Local energies for the quantum Fredrickson–Andersen model on a star with four arms

The bonds ⟨ij⟩ are 1–2, 1–3, 1–4, 1–5. Each site is 0 or 1 (excited, at energy δ), and at least one is excited. A site flips with amplitude −g times its number of excited neighbours. Enclose the lowest eigenvalue E₀ for
  (a) g = 3 on site 1 and 2 elsewhere; δ = 2
  (b) g = 2; δ = 3
  (c) g = 3 on site 1 and 2 elsewhere; δ = 6 on site 1 and 8 elsewhere

Bounds are rounded outwards (lower ones down, upper ones up). Percentages come from the rounded numbers as printed.

(a) No off-diagonal element is positive, so by Perron–Frobenius some ground state is nonnegative and has every symmetry. Up to the site permutations (2 3 4 5) and (2 3), the amplitudes (with their weights) are ψ₁ on 10000 (1), ψ₂ on 01000 (4), ψ₃ on 11000 (4), ψ₄ on 01100 (6), ψ₅ on 11100 (6), ψ₆ on 01110 (4), ψ₇ on 11110 (4), ψ₈ on 01111 (1), ψ₉ on 11111 (1). The weight w counts the configurations that share an amplitude. H is symmetric for the squared norm Σ wψ², and ⟨H⟩ = Σ wψ(Hψ)/Σ wψ². On the amplitudes, H acts as
  (Hψ)₁ = 2ψ₁ − 8ψ₃
  (Hψ)₂ = 2ψ₂ − 3ψ₃
  (Hψ)₃ = −2ψ₁ − 3ψ₂ + 4ψ₃ − 6ψ₅
  (Hψ)₄ = 4ψ₄ − 6ψ₅
  (Hψ)₅ = −4ψ₃ − 6ψ₄ + 6ψ₅ − 4ψ₇
  (Hψ)₆ = 6ψ₆ − 9ψ₇
  (Hψ)₇ = −6ψ₅ − 9ψ₆ + 8ψ₇ − 2ψ₉
  (Hψ)₈ = 8ψ₈ − 12ψ₉
  (Hψ)₉ = −8ψ₇ − 12ψ₈ + 10ψ₉
The row sums are −6, −1, −7, −2, −8, −3, −9, −4, −10, so E₀ ≥ −10 (Gershgorin).

For any positive ψ, the lowest level is a weighted average of the entry-by-entry ratios Hψ/ψ, as the overlap of ψ with that nonnegative ground state shows. So the least ratio is a lower bound (Barta), while ⟨H⟩ is an upper bound. ψ = (3, 1, 3, 3, 4, 4, 5, 5, 6) gives Hψ = (−18, −7, −21, −12, −26, −21, −32, −32, −40), with ratios of about −6, −7, −7, −4, −6.5, −5.25, −6.4, −6.4, −6.67. The least gives E₀ ≥ −7, and ⟨H⟩ = (−54 − 28 − 252 − 216 − 624 − 336 − 640 − 160 − 240)/(9 + 4 + 36 + 54 + 96 + 64 + 100 + 25 + 36) = −1275/212 ≤ −6.0141.

ψ = (11, 4, 11, 7, 12, 11, 15, 17, 20) gives Hψ = (−66, −25, −62, −44, −74, −69, −91, −104, −124), with ratios of about −6, −6.25, −5.64, −6.29, −6.17, −6.27, −6.07, −6.12, −6.2. The least gives E₀ ≥ −44/7 ≥ −6.2858, and ⟨H⟩ = (−726 − 400 − 2728 − 1848 − 5328 − 3036 − 5460 − 1768 − 2480)/(121 + 64 + 484 + 294 + 864 + 484 + 900 + 289 + 400) ≤ −6.0958.

Hence −6.2858 ≤ E₀ ≤ −6.0958, a gap of 2.3% of the trial energy's depth below the best unsymmetrized configuration (at 2). Numerically (uncertified) E₀ ≈ −6.1012, so the lower bound has 97% of the slack.

(b) Now
  (Hψ)₁ = 3ψ₁ − 8ψ₃
  (Hψ)₂ = 3ψ₂ − 2ψ₃
  (Hψ)₃ = −2ψ₁ − 2ψ₂ + 6ψ₃ − 6ψ₅
  (Hψ)₄ = 6ψ₄ − 4ψ₅
  (Hψ)₅ = −4ψ₃ − 4ψ₄ + 9ψ₅ − 4ψ₇
  (Hψ)₆ = 9ψ₆ − 6ψ₇
  (Hψ)₇ = −6ψ₅ − 6ψ₆ + 12ψ₇ − 2ψ₉
  (Hψ)₈ = 12ψ₈ − 8ψ₉
  (Hψ)₉ = −8ψ₇ − 8ψ₈ + 15ψ₉
The row sums are −5, 1, −4, 2, −3, 3, −2, 4, −1, so E₀ ≥ −5.

ψ = (4, 1, 3, 1, 2, 1, 2, 2, 2) gives Hψ = (−12, −3, −4, −2, −6, −3, 2, 8, −2), with ratios of about −3, −3, −1.33, −2, −3, −3, 1, 4, −1. The least gives E₀ ≥ −3, and ⟨H⟩ = (−48 − 12 − 48 − 12 − 72 − 12 + 16 + 16 − 4)/(16 + 4 + 36 + 6 + 24 + 4 + 16 + 4 + 4) = −88/57 ≤ −1.5438.

ψ = (19, 5, 12, 4, 8, 4, 6, 3, 5) gives Hψ = (−39, −9, −24, −8, −16, 0, −10, −4, 3), with ratios of about −2.05, −1.8, −2, −2, −2, 0, −1.67, −1.33, 0.6. The least gives E₀ ≥ −39/19 ≥ −2.0527, and ⟨H⟩ = (−741 − 180 − 1152 − 192 − 768 − 240 − 12 + 15)/(361 + 100 + 576 + 96 + 384 + 64 + 144 + 9 + 25) = −3270/1759 ≤ −1.8590.

Hence −2.0527 ≤ E₀ ≤ −1.8590, a gap of 4.0% of the trial energy's depth below the best unsymmetrized configuration (at 3). Numerically E₀ ≈ −1.8984, so the lower bound has 80% of the slack.

(c) Now
  (Hψ)₁ = 6ψ₁ − 8ψ₃
  (Hψ)₂ = 8ψ₂ − 3ψ₃
  (Hψ)₃ = −2ψ₁ − 3ψ₂ + 14ψ₃ − 6ψ₅
  (Hψ)₄ = 16ψ₄ − 6ψ₅
  (Hψ)₅ = −4ψ₃ − 6ψ₄ + 22ψ₅ − 4ψ₇
  (Hψ)₆ = 24ψ₆ − 9ψ₇
  (Hψ)₇ = −6ψ₅ − 9ψ₆ + 30ψ₇ − 2ψ₉
  (Hψ)₈ = 32ψ₈ − 12ψ₉
  (Hψ)₉ = −8ψ₇ − 12ψ₈ + 38ψ₉
The row sums are −2, 5, 3, 10, 8, 15, 13, 20, 18, so E₀ ≥ −2.

ψ = (5, 2, 2, 1, 1, 1, 1, 1, 1) gives Hψ = (14, 10, 6, 10, 4, 15, 13, 20, 18), with ratios 2.8, 5, 3, 10, 4, 15, 13, 20, 18. The least gives E₀ ≥ 14/5 = 2.8, and ⟨H⟩ = (70 + 80 + 48 + 60 + 24 + 60 + 52 + 20 + 18)/(25 + 16 + 16 + 6 + 6 + 4 + 4 + 1 + 1) = 432/79 ≤ 5.4684.

ψ = (19, 4, 6, 1, 2, 1, 1, 1, 1) gives Hψ = (66, 14, 22, 4, 10, 15, 7, 20, 18), with ratios of about 3.47, 3.5, 3.67, 4, 5, 15, 7, 20, 18. The least gives E₀ ≥ 66/19 ≥ 3.4736, and ⟨H⟩ = (1254 + 224 + 528 + 24 + 120 + 60 + 28 + 20 + 18)/(361 + 64 + 144 + 6 + 24 + 4 + 4 + 1 + 1) = 2276/609 ≤ 3.7373.

Hence 3.4736 ≤ E₀ ≤ 3.7373, a gap of 12% of the trial energy's depth below the best unsymmetrized configuration (at 6). Numerically E₀ ≈ 3.6048, so the upper bound has 50% of the slack.